Choosing N-representability conditions beyond P, Q and G: one C=C bond and one C=N bond of the cation C=[C+]NN with its C1–C2 bond stretched to 2.05 Å

The cation C₂H₅N₂⁺ (SMILES C=[C+]NN, with its heavy atoms numbered from the left), with its C1–C2 bond stretched from 1.28 to 2.05 Å. Bond lengths in Å: C2–N3 1.26. We keep 8 electrons in 8 localized RHF/6-31G* orbitals, and freeze the other 22. Filled in the mean field: 1 = σ(C2–N3), 2 = σ(C1–C2), 3 = π(C2–N3), 4 = π(C1–C2). Empty: 5 = π*(C1–C2), 6 = π*(C2–N3), 7 = σ*(C1–C2), 8 = σ*(C2–N3).

H = Σ h_pq E_pq + ½ Σ (pq|rs)(E_pq E_rs − δ_qr E_ps), where E_pq = a_p†a_q + b_p†b_q, and a and b annihilate up and down electrons. Our bounds are for this finite model, defined by these rounded integrals, with h_pq = h_qp, (pq|rs) = (qp|rs) = (rs|pq) and all others zero. Repulsion integrals under 15 were replaced by their mean field. All energies are in millihartree.
h11 = −4721, h22 = −3572, h33 = −3647, h44 = −2826, h55 = −2982, h66 = −3387, h77 = −2739, h88 = −3284, h12 = −121, h14 = −4, h17 = −128, h18 = −52, h23 = −4, h27 = 411, h28 = −95, h34 = −2, h36 = −110, h45 = 610, h56 = −1, h57 = −4, h58 = −11, h68 = 9, h78 = 65
(11|11) = 846, (11|22) = 375, (11|33) = 603, (11|44) = 321, (11|55) = 383, (11|66) = 542, (11|77) = 283, (11|88) = 748, (22|22) = 575, (22|33) = 326, (22|44) = 404, (22|55) = 434, (22|66) = 433, (22|77) = 482, (22|88) = 422, (33|33) = 563, (33|44) = 273, (33|55) = 316, (33|66) = 492, (33|77) = 249, (33|88) = 570, (44|44) = 383, (44|55) = 403, (44|66) = 324, (44|77) = 420, (44|88) = 336, (55|55) = 442, (55|66) = 374, (55|77) = 436, (55|88) = 401, (66|66) = 525, (66|77) = 320, (66|88) = 554, (77|77) = 593, (77|88) = 314, (88|88) = 727
(13|13) = 78, (14|14) = 15, (15|15) = 18, (16|16) = 24, (18|18) = 161, (23|23) = 15, (24|24) = 46, (25|25) = 39, (26|26) = 53, (27|27) = 122, (28|28) = 28, (36|36) = 135, (38|38) = 33, (45|45) = 158, (47|47) = 23, (57|57) = 30, (58|58) = 25, (67|67) = 18, (68|68) = 42
(11|17) = 59, (11|18) = −55, (11|27) = −93, (11|28) = 50, (11|36) = −43, (11|45) = −148, (22|18) = 75, (22|27) = −78, (22|28) = −53, (22|36) = 99, (22|45) = −74, (22|78) = 35, (33|17) = 35, (33|18) = −68, (33|27) = −73, (33|28) = 34, (33|36) = −84, (33|45) = −106, (44|18) = 47, (44|36) = 54, (55|18) = 60, (55|27) = −24, (55|36) = 61, (55|45) = −21, (55|78) = 15, (66|17) = 21, (66|27) = −108, (66|36) = 17, (66|45) = −126, (77|17) = −24, (77|18) = 48, (77|27) = 62, (77|28) = −39, (77|36) = 65, (77|45) = 66, (77|78) = 28, (88|17) = 46, (88|18) = −30, (88|27) = −109, (88|28) = 31, (88|36) = −23, (88|45) = −151
(12|18) = 20, (12|36) = 16, (12|45) = −18, (13|26) = 27, (13|68) = 50, (14|15) = −15, (14|25) = −15, (14|58) = −18, (15|24) = −16, (15|25) = 16, (15|58) = 19, (16|26) = 15, (16|38) = 27, (17|27) = −16, (17|45) = −17, (18|27) = −28, (18|36) = 113, (18|45) = −34, (18|78) = 22, (23|26) = 27, (23|67) = −15, (24|25) = −30, (24|57) = 31, (24|58) = −15, (25|47) = 22, (25|57) = −16, (25|58) = 17, (26|67) = −30, (26|68) = 23, (27|36) = −33, (27|45) = 110, (28|36) = −16, (36|45) = −27, (36|78) = 17, (48|58) = −17

How cheaply can we bound the energy E of the lowest singlet to within 1.5? The variational 2-RDM (two-electron reduced density matrix) lower bound, or bootstrap, is a semidefinite program. Its unknowns are the one- and two-body moments (expectation values), and it minimizes ⟨H⟩ under conditions that the true state meets. The moments that it finds, the minimizer, need not be those of any state. They can be taken real, and averaged over spin rotations. We start with the sum rules ⟨N⟩ = 8, ⟨E_pq N⟩ = 8⟨E_pq⟩ and ⟨S²⟩ = 0, and with ⟨O†O⟩ ≥ 0 for every O that removes two electrons (the P condition), adds two (Q) or moves one (G). At each step we try further conditions, going on to larger ones, up to a limit, if none gains much. We shortlist them by their results, and from that list keep the cheapest that meets the target, or else the cheapest that gains at least nine tenths as much as the best.

For orbital 1, say, α1 = a1†a1, β1 = b1†b1, α1′ = 1 − α1, n1 = E11, m1 = 2 − n1, S1 is its spin, and z1 and s1 project on zero and single occupation. A configuration lists the number of electrons in each orbital. The upper bound comes from a trial state, here the lowest singlet eigenvector, at −18427.21. Its main configurations, with their weights rounded down, are 22220000 79.8%, 22202000 10.1%, 21211010 3.3%, 22020200 1.5%, 20220020 0.96%, 21220010 0.70%. Numbers are computed in floating point unless they are called proved. Proved bounds are rounded outwards. Unproved energies and gains can be off by 1 in their last digit, as we round them so that they add up. Working uses the printed numbers, an expectation value given without working uses the unrounded moments, and a 0 may be a small number rounded.

Step 1. P, Q and G give −18450.46, which leaves a gap of 23.25. We show a few of the moments, rounded, in units of 10⁻⁴. We mostly pick ones that differ a lot from the trial state's, or that a test below depends on.
moment | meaning | trial state | minimizer
z1 | σ(C2–N3) empty | 27 | 58
z2 | σ(C1–C2) empty | 163 | 314
m2n6 | holes in σ(C1–C2) times electrons in π*(C2–N3) | 125 | 794
n6n7 | electrons in π*(C2–N3) times electrons in σ*(C1–C2) | 72 | 615
S1·S6 | spin correlation of σ(C2–N3) and π*(C2–N3) | 17 | 41
S2·S7 | spin correlation of σ(C1–C2) and σ*(C1–C2) | −175 | −224
E72E54 | electrons from σ(C1–C2) to σ*(C1–C2) and from π(C1–C2) to π*(C1–C2) | −2627 | −3270
Against the trial state, the minimizer changes the terms of H that move no electrons by +28.8. Among the others, it saves most on moving two electrons from σ(C1–C2) and π(C1–C2) to π*(C1–C2) and σ*(C1–C2) (−12.9), then two electrons from σ(C2–N3) and π(C2–N3) to π*(C2–N3) and σ*(C2–N3) (−6.5), then a pair from σ(C1–C2) to π*(C2–N3) (−6.1).
With K = n5 + n6 + n7 + n8 electrons excited, ⟨K(K − 1)⟩/⟨K⟩ would be 1 for double excitations alone. It is 1.17 in the trial state and 1.71 in the minimizer, whose excitations come in larger bunches.

Erdahl's T1 condition is ⟨O†O + OO†⟩ ≥ 0 for any sum O of products of three annihilators. The three-body terms cancel. T2 is like T1, but for products of a creator followed by two annihilators. The negative eigenvalues of the whole T1 matrix, over spin orbitals, add up to −6268 in those units, with most weight on products of the orbitals 247 (8%), 245 (4%), 267 (4%) and 457 (4%). Those of T2 add up to −28575, led by 5†27 (2%), 2†27 (2%), 2†25 (2%) and 2†24 (2%).

To find the numbered tests, we scan thousands of simple inequalities at the minimizer, and pick a few that it breaks, favouring short ones with a large estimated gain.

(1) The spin of π*(C2–N3) can couple to σ(C2–N3) only while that holds one electron, and S1·S6 is −¾ in a singlet and ¼ in a triplet. So S1·S6 ≤ ¼ s1.
⟨¼ s1 − S1·S6⟩ = ¼(93) − 41 = −17.75, which is impossible. The trial state gives 6.8.

(2) The spin of σ(C1–C2) can't pair fully with π(C1–C2) and σ*(C1–C2) at once. They have spin j ≤ 1, and its product with a spin ½ is at least −(j + 1)/2. So S2·(S4 + S7) ≥ −s2.
⟨s2 + S2·S4 + S2·S7⟩ = 386 + (−259) + (−224) = −97, which is impossible. The trial state gives 58. Mixing in 97/155 ≈ 63% of the trial state would repair it, so alone it can close at most that much of the gap.

T2′ extends T2 by letting each of its two squares add its own single annihilators, on any of the same orbitals, to O. Braces limit O to some orbitals. Three sets in braces give the orbitals for each of O's three factors. We can ask that a few orbitals have a positive reduced density matrix, with only the electron numbers and spins that the other orbitals can complete. Its higher moments are new unknowns, shared with any other condition on those orbitals.
A condition's cost is its number of Lagrange multipliers: one for an equation or inequality, and r(r + 1)/2 for each spin block with r rows, which makes 6304 for P, Q and G. Its least eigenvalue is that of its matrix at the current minimizer, in the moments' units, with a row for each distinct product of operators. Its gain is the rise in the bound when we add it and solve again. A density matrix has a row for each allowed state. Higher moments are chosen to make the least eigenvalue as large as possible, even where kept conditions share them.
To search for good orbitals for a type of condition, we estimate the gains of many choices, solve with up to three of the most promising, and list the best. Other candidates may just take the orbitals of a numbered test. In all we solve with 12 conditions, and list 8.
condition | cost | least eigenvalue | gain
(2) alone | 1 | – | 0.30
(1) for every choice of orbitals | 56 | – | 0.20
T2 on {2,5}†{2,5}{2,4,5,7} | 355 | −99 | 1.25
density matrices of {1,2,6}, {2,3,6}, {2,4,7} and {2,5,7} | 420 | −8.9 | 2.39
density matrices of all pairs | 420 | −13 | 0.20
T2′ on {2,3,6} | 606 | −120 | 0.97
T1 on {1,2,4,5,7} | 875 | −169 | 3.35
T1 on {2,6}{2,3,5,7}{3,4,5,6,7} | 1264 | −113 | 3.45
We keep T1 on {1,2,4,5,7}, and the gap falls to 19.90.

Step 2. The unit is now 10⁻³.
moment | meaning | trial state | minimizer
n7 | electrons in σ*(C1–C2) | 80 | 116
z2 | σ(C1–C2) empty | 16 | 28
m2n6 | holes in σ(C1–C2) times electrons in π*(C2–N3) | 13 | 83
S5·S7 | spin correlation of π*(C1–C2) and σ*(C1–C2) | −23 | −29
E72E54 | electrons from σ(C1–C2) to σ*(C1–C2) and from π(C1–C2) to π*(C1–C2) | −263 | −308
⟨K(K − 1)⟩/⟨K⟩ is 1.58, against 1.17 in the trial state.

The negative eigenvalues of T1 add up to −442, led by 236 (5%), 267 (5%), 348 (4%) and 256 (4%). Those of T2 add up to −1980, led by 3†27 (2%), 4†26 (2%), 2†27 (2%) and 2†25 (2%).

(3) This tests the amplitude for moving an electron from σ(C1–C2) to σ*(C1–C2) with the T2 operators u = b5†a5a7, v = b2†a2a7 and w = b5†a2a5, writing (u,v) for ⟨u†v + vu†⟩.
(u,u) = ⟨α5β5′α7 + α5′β5α7′⟩ = ⟨β5 − α5β5 + α5α7 − β5α7⟩ = 133 − 111 + 6 − 25 = 3
(v,v) = ⟨α2β2′α7 + α2′β2α7′⟩ = ⟨α2′ − α2′β2′ − α2′α7 + β2′α7⟩ = 50 − 28 − 42 + 27 = 7
(w,w) = ⟨α2α5β5′ + α2′α5′β5⟩ = ⟨α5 − α2′α5 + α2′β5 − α5β5⟩ = 133 − 14 + 21 − 111 = 29
(u,v) = ⟨−a2†b5†b2a5⟩ = 7
(u,w) = ⟨−a7†a2α5 + a7†a2β5⟩ = −2 + 7 = 5
(v,w) = ⟨−a7†b5†b2a5⟩ = −6
For O = 3u − 2v − w, (O,O) = 9(3) + 4(7) + 29 − 12(7) − 6(5) + 4(−6) = −54, which is impossible. The trial state gives 19.7.

We solve with 20 conditions, and list 12. From a long list like this one we also drop some at random, but never the best of all.
condition | cost | least eigenvalue | gain
T2′ on {1,6} | 81 | −1.6 | 0.02
density matrix of {2,5,7} | 105 | −0.29 | 0.38
T2 on {2,5}†{2,5}{5,7} | 126 | −4.3 | 0.37
density matrices of {1,2,6}, {2,3,6}, {2,5,7} and {2,6,7} | 420 | −0.94 | 2.14
density matrices of all pairs | 420 | −1.0 | 0.08
density matrix of {1,2,7,8} | 945 | −0.12 | 3.14
T1 on {1,2,3}{2,3,6}{3,6,7,8} | 1126 | −10 | 3.36
T2 on {2,3,6,7}†{2,6}{2,3,7} | 1200 | −12 | 1.52
T1 on {2,6}{2,3,5,7}{3,4,5,6,7} | 1264 | −10 | 1.85
T2′ on {2,3,6,7}†{2,3,6}{2,6,7} | 2380 | −17 | 2.44
T1 on {1,2,3,7}{2,6,7,8}{1,3,6,7,8} | 2421 | −11 | 5.44
T1 on {1,2,3,6,7,8} | 2695 | −11 | 5.83
We keep T1 on {1,2,3,7}{2,6,7,8}{1,3,6,7,8}, and the gap falls to 14.46.

Step 3.
moment | meaning | trial state | minimizer
n7 | electrons in σ*(C1–C2) | 80 | 107
z2 | σ(C1–C2) empty | 16 | 24
m2n6 | holes in σ(C1–C2) times electrons in π*(C2–N3) | 13 | 52
S5·S7 | spin correlation of π*(C1–C2) and σ*(C1–C2) | −23 | −28
E72E54 | electrons from σ(C1–C2) to σ*(C1–C2) and from π(C1–C2) to π*(C1–C2) | −263 | −304
⟨K(K − 1)⟩/⟨K⟩ is 1.40, against 1.17 in the trial state.

The negative eigenvalues of T1 add up to −270, led by 348 (7%), 158 (6%), 256 (5%) and 247 (5%). Those of T2 add up to −1280, led by 5†45 (3%), 1†34 (2%), 2†34 (2%) and 5†47 (2%).

(4) This tests the amplitude for moving an electron from σ(C1–C2) to σ*(C1–C2) with the T2 operators u = b5†a5a7, v = b2†a2a7, w = b5†a2a5 and x = b3†a3a7.
(u,u) = ⟨α5β5′α7 + α5′β5α7′⟩ = ⟨β5 − α5β5 + α5α7 − β5α7⟩ = 5
(v,v) = ⟨α2β2′α7 + α2′β2α7′⟩ = ⟨α2′ − α2′β2′ − α2′α7 + β2′α7⟩ = 10
(w,w) = ⟨α2α5β5′ + α2′α5′β5⟩ = ⟨α5 − α2′α5 + α2′β5 − α5β5⟩ = 30
(x,x) = ⟨α3β3′α7 + α3′β3α7′⟩ = ⟨α3′ − α3′β3′ − α3′α7 + β3′α7⟩ = 8
(u,v) = ⟨−a2†b5†b2a5⟩ = 7
(u,w) = ⟨−a7†a2α5 + a7†a2β5⟩ = 7
(u,x) = ⟨−a3†b5†b3a5⟩ = −2
(v,w) = ⟨−a7†b5†b2a5⟩ = −7
(v,x) = ⟨−a2†b3†b2a3⟩ = 0
(w,x) = 0
For O = 6u − 4v − 2w + x, (O,O) = 36(5) + 16(10) + 4(30) + 8 − 48(7) − 24(7) + 12(−2) + 16(−7) − 8(0) − 4(0) = −172, which is impossible. The trial state gives 91.

Doublet or quartet limits O to that spin. The stability condition is ⟨[O†, [H, O]]⟩ ≥ 0 for every combination O of the E_pq, which keeps N and S and so can't lower the energy.
We solve with 20 conditions, and list 12.
condition | cost | least eigenvalue | gain
density matrices of {2,3,6}, {2,4,5}, {2,5,7} and {4,5,7} | 420 | −0.39 | 0.99
density matrix of {2,3,5,7} | 945 | −0.12 | 0.84
stability condition | 2080 | – | 0.00
quartet T2 on {1,2,4,5,7}†{1,2,4,7}{2,5,7,8} | 2145 | −5.7 | 2.51
T2 on {2,3,5,7} | 2380 | −3.4 | 0.30
T1 on {1,2,3,6,7,8} | 2695 | −1.1 | 0.39
T1 on {1,2,4}{3,5,7,8}{1,2,4,5,7} | 3006 | −4.0 | 1.15
quartet T2 on {1,2,4,5,7}†{2,4,7,8}{1,3,4,5,7,8} | 4095 | −6.4 | 2.63
T1 on {1,2,3,4,5,7,8} | 6958 | −4.9 | 2.03
T1 on {1,2,3,4}{2,4,5,6,7}{2,4,6,7,8} | 7636 | −6.5 | 2.08
T2′ on {1,2,4,5,7} | 10455 | −11 | 3.56
all of T1 | 15792 | −8.2 | 4.25
The last addition has cut the gain of T1 on {1,2,3,6,7,8} from 5.83 to 0.39. We keep all of T1, and the gap falls to 10.21.

Step 4. The unit is now 10⁻⁴.
moment | meaning | trial state | minimizer
n7 | electrons in σ*(C1–C2) | 799 | 1003
m4n6 | holes in π(C1–C2) times electrons in π*(C2–N3) | 153 | 427
S5·S7 | spin correlation of π*(C1–C2) and σ*(C1–C2) | −228 | −282
E54n7 | an electron from π(C1–C2) to π*(C1–C2), times electrons in σ*(C1–C2) | −180 | −362
E72E54 | electrons from σ(C1–C2) to σ*(C1–C2) and from π(C1–C2) to π*(C1–C2) | −2627 | −2945
Against the trial state, the minimizer changes the terms of H that move no electrons by +18.3. Among the others, it saves most on moving two electrons from σ(C1–C2) and π(C1–C2) to π*(C1–C2) and σ*(C1–C2) (−6.7), then an electron from π(C1–C2) to π*(C1–C2) (−5.5), then a pair from σ(C1–C2) to σ*(C1–C2) (−2.6).
⟨K(K − 1)⟩/⟨K⟩ is 1.38, against 1.17 in the trial state.

The negative eigenvalues of T2 add up to −3158, led by 5†45 (6%), 5†57 (4%), 2†27 (3%) and 4†25 (3%).

(5) This tests the amplitude for moving a pair from π(C1–C2) to π*(C1–C2) with the T2 operators u = b5†a5a7, v = b2†a2a7, w = b5†a4a7 and x = b4†a5a7.
(u,u) = ⟨α5β5′α7 + α5′β5α7′⟩ = ⟨β5 − α5β5 + α5α7 − β5α7⟩ = 39
(v,v) = ⟨α2β2′α7 + α2′β2α7′⟩ = ⟨α2′ − α2′β2′ − α2′α7 + β2′α7⟩ = 112
(w,w) = ⟨α4β5′α7 + α4′β5α7′⟩ = ⟨α7 + α4′β5 − α4′α7 − β5α7⟩ = 1222
(x,x) = ⟨β4′α5α7 + β4α5′α7′⟩ = ⟨1 − β4′ − α5 − α7 + β4′α5 + β4′α7 + α5α7⟩ = 8179
(u,v) = ⟨−a2†b5†b2a5⟩ = 71
(u,w) = ⟨−a5†a4β5 + a5†a4α7⟩ = −212
(u,x) = ⟨b5†b4 − b5†b4α5 − b5†b4α7⟩ = −413
(v,w) = ⟨−a2†b5†b2a4⟩ = −55
(v,x) = ⟨−a5†b2†b4a2⟩ = −55
(w,x) = ⟨−a5†b5†b4a4⟩ = 2987
For O = 17u − 7v + 5w − x, (O,O) = 289(39) + 49(112) + 25(1222) + 8179 − 238(71) + 170(−212) − 34(−413) − 70(−55) + 14(−55) − 10(2987) = −10198, which is impossible. The trial state gives 4375.

We solve with 8 conditions, and list 7.
condition | cost | least eigenvalue | gain
(5) with any coefficients | 10 | −28 | 0.26
density matrix of {2,4,5,7} | 945 | −1.0 | 1.71
density matrices of {2,4,5,7} and {2,5,7,8} | 1890 | −1.0 | 1.93
T2′ on {2,4,5,7} | 2928 | −76 | 1.02
T2′ on {1,2,4,5,7} | 10455 | −95 | 2.08
T2 on {1,2,4,5,7}†{1,2,4,5,7}{1,2,4,5,7,8} | 18250 | −77 | 2.08
quartet T2 | 25200 | −41 | 1.74
We keep the density matrices of {2,4,5,7} and {2,5,7,8}, and the gap falls to 8.28.

In one more step we solve with 3 conditions, but the one that we would keep narrows the gap by only 9%. We stop without it.

These four additions cost 20978, and fall short of the target. Leaving out each addition in turn would lose 0.00, 0.00, 3.19 and 1.93. For comparison, P, Q and G would leave 10.21 with all of T1 at a cost of 15792, or 1.69 with all of T2′ at a cost of 164856.

For the conditions that we kept, the Lagrange multipliers write H as a constant plus terms with nonnegative expectation values (a sum-of-squares certificate, too long to print). Rounding them and the trial state, checking in exact arithmetic and rounding the result outwards proves −18435.49 ≤ E ≤ −18427.20.
Evaluating the certificate in the trial state shows where the remaining gap is, rounded so as to add up: 0.16 in P, 0.42 in Q, 2.96 in G, 3.63 in all of T1 and 1.11 in the density matrices of {2,4,5,7} and {2,5,7,8}. The other conditions have under 0.01 each.